Exactly solvable pieces for the SU(4) Heisenberg model on the J₁–J₂ Lieb lattice, J = (1, 1)

SU(4) spins, each with four colours, sit on the infinite J₁–J₂ Lieb lattice. Its 2D cell has three sites (A1, A2, B), and B(0,1) is B shifted by (0,1) cells. Each cell's eight bonds form two symmetry classes:
class 1, J₁ = 1: A1–B, A1–B(0,1), A2–B, A2–B(1,0) (first neighbours, making a connected net)
class 2, J₂ = 1: A1–A2, A1–A2(−1,0), A1–A2(0,1), A1–A2(−1,1) (second neighbours, making a connected net)
H = Σ J Pᵢⱼ counts each bond once, and Pᵢⱼ swaps two sites' colours. Bound the ground-state energy per site, e.

Decimal bounds are rounded outwards (lower ones down, upper ones up). Gaps and percentages come from the printed numbers.

Let pₖ be the mean of ⟨P⟩ over class k. The classes have 4/3 and 4/3 bonds per site, so e = (4/3)p₁ + (4/3)p₂. An operator inequality on a small piece, averaged over its symmetry copies, constrains p₁ and p₂ in any state. Minimizing e under such constraints gives a lower bound. A piece's sites are numbered as listed. The sum C of all swaps within a set equals Σ (column − row) over the boxes of its Young diagram, which has at most four rows, and subsets' diagrams combine by the Littlewood–Richardson rule. Diagrams are given by row lengths, in the order of the C terms.

Single bonds allow −1 ≤ p₁, p₂ ≤ 1, so e ≥ −8/3, with the optimum p = (−1, −1).

Stars.
(a) On the four-arm star {B, A1, A2, A1(0,−1), A2(−1,0)}, P₁₂+P₁₃+P₁₄+P₁₅ = C(1…5) − C(2…5) has minimum −3, at [2,1³] [2,1,1] (C = −5, −2), and next −2, for example at [2,2,1] [2,2] (C = −2, 0). Its four bonds of class 1 give 4p₁ ≥ −3, which the last optimum's −4 violates.
(b) On the six-arm star {A1, A2, B, A2(−1,0), A2(0,1), B(0,1), A2(−1,1)}, P₁₂+P₁₃+P₁₄+P₁₅+P₁₆+P₁₇ = C(1…7) − C(2…7) has minimum −3, at [2³,1] [2³] (C = −6, −3), [3,2,1,1] [3,2,1] (C = −3, 0) and [4,1³] [4,1,1] (C = 0, 3), and next −2. Its bonds 1–3, 1–6 (class 1) and 1–2, 1–4, 1–5, 1–7 (class 2) give 2p₁ + 4p₂ ≥ −3, which the last optimum's −6 violates.
By (a) and (b), e = (1/6)(4p₁) + (1/3)(2p₁ + 4p₂) ≥ −1/2 − 1 = −3/2, now at p = (−3/4, −3/8).

Simplices gain nothing, as p = (−3/4, −3/8) still satisfies the one inequality kept for these pieces: 2p₁ + p₂ ≥ −3, from equal weights on the triangle {A1, A2, B}.

Complete multipartite pieces.
(c) On the square pyramid {B(0,1), A1, A1(0,1), A2(0,1), A2(−1,1)}, P₁₂+P₁₃+P₁₄+P₁₅+P₂₄+P₂₅+P₃₄+P₃₅ = C(1…5) − C(4,5) − C(2,3) has minimum −5, at [2,1³] [2] [1,1] (C = −5, 1, −1), up to swapping like groups of sites, and next −4, at [2,2,1] [2] [2] (C = −2, 1, 1). Its bonds 1–2, 1–3, 1–4, 1–5 (class 1) and 2–4, 2–5, 3–4, 3–5 (class 2) give 4p₁ + 4p₂ ≥ −5, which the last optimum's −9/2 satisfies.
They gain nothing, as p = (−3/4, −3/8) still satisfies all 3 inequalities kept for these pieces. The others are 4p₂ ≥ −4, from equal weights on the square {A1, A1(1,0), A2, A2(0,1)} (opposite corners first); and 2p₁ + 4p₂ ≥ −4, from equal weights on the complete bipartite graph of 2 + 3 sites {A1, A1(0,1), A2(0,1), B(0,1), A2(−1,1)}.

Pieces with weighted inner bonds gain nothing, as p = (−3/4, −3/8) still satisfies all 27 inequalities kept for these pieces, which aren't listed here.

Trial states give upper bounds.
A group of n sites, antisymmetrized in n colours, has P = −1 inside. Between groups of n and m sites with s colours in common, ⟨P⟩ = s/(nm).
Colour {A1, A2, B} with 1,2,3, {A1(0,1), A2(0,1), B(0,1)} with 1,2,4 and {A1(0,2), A2(0,2), B(0,2)} with 2,3,4, and repeat by (1,1) and (1,−2). Then p₁ = (6 × (−1) + 6 × 2/9)/12 = −7/18 and p₂ = (3 × (−1) + 9 × 2/9)/12 = −1/12, so e ≤ −17/27 < −0.6296.
Colour {A1, B, A2(−1,0), B(0,1)} with 1,2,3,4, {A2, A1(1,0), B(1,0), A1(1,−1)} with 1,2,3,4 and {A2(0,1), A1(1,1), A2(1,1), B(1,1)} with 1,2,3,4, and repeat by (2,0) and (1,−2). Then p₁ = (9 × (−1) + 7 × 1/4)/16 = −29/64 and p₂ = (5 × (−1) + 11 × 1/4)/16 = −9/64, so e ≤ −19/24 < −0.7916.
Random colours have e = 2/3, and the second state gains 35/24 on that.

Each row keeps the pieces above it, except in the last column. Gaps run from the exact fractions above to the −19/24 of the second state, relative to that gain.
pieces added | inequalities kept for these pieces (the strongest for each left side) | e ≥ | gap | e ≥ from these and single bonds
single bonds | 4 | −2.6667 | 129% | −2.6667
stars | 6 | −1.5000 | 49% | −1.5000
simplices | 1 | −1.5000 | 49% | −2.6667
complete multipartite pieces | 3 | −1.5000 | 49% | −1.6667
pieces with weighted inner bonds | 27 | −1.5000 | 49% | −1.7408
The last column also rests on:
  4p₁ − p₂ ≥ −3, from weights 2 (1–2, 1–3) and −1 (2–3) on the triangle {B, A1, A2}
  4p₁ + 8p₂ ≥ −7, from weights 2 (2–4, 2–5, 3–4, 3–5) and 1 (1–2, 1–3, 1–4, 1–5) on the square pyramid {B, A1, A1(0,−1), A2, A2(−1,0)}
  for complete multipartite pieces, e = (1/3)(4p₁ + 4p₂) ≥ −5/3
  for pieces with weighted inner bonds, e = (4/27)(4p₁ − p₂) + (5/27)(4p₁ + 8p₂) ≥ −4/9 − 35/27 = −47/27
Of the inequalities kept in all rows together, 29 aren't printed above, as no bound in the table needs them.

So −1.5000 ≤ e ≤ −0.7916. The second state leaves slack 19/16 in (a) and 49/32 in (b). Multiplied by 1/6 and 1/3, that is 28% and 72% of the gap of 17/24. With e ≤ −19/24, single bonds and the lettered inequalities force −0.750 ≤ p₁ ≤ 0.313; −0.907 ≤ p₂ ≤ 0.157.

With unweighted pieces alone, the bound depends on the number of colours as follows:
colours | inequalities that decide | e ≥
2 | 4p₁ + 4p₂ ≥ 0 (square pyramid) | 0
3 | 4p₁ ≥ −2 (four-arm star); 2p₁ + 4p₂ ≥ −2 (six-arm star) | −1
4 | 4p₁ ≥ −3 (four-arm star); 2p₁ + 4p₂ ≥ −3 (six-arm star) | −3/2
5 | p₁ ≥ −1 (bond); 2p₁ + 4p₂ ≥ −4 (six-arm star) | −2
6 | p₁ ≥ −1 (bond); 2p₁ + 4p₂ ≥ −5 (six-arm star) | −7/3
8 | p₁ ≥ −1 (bond); p₂ ≥ −1 (bond) | −8/3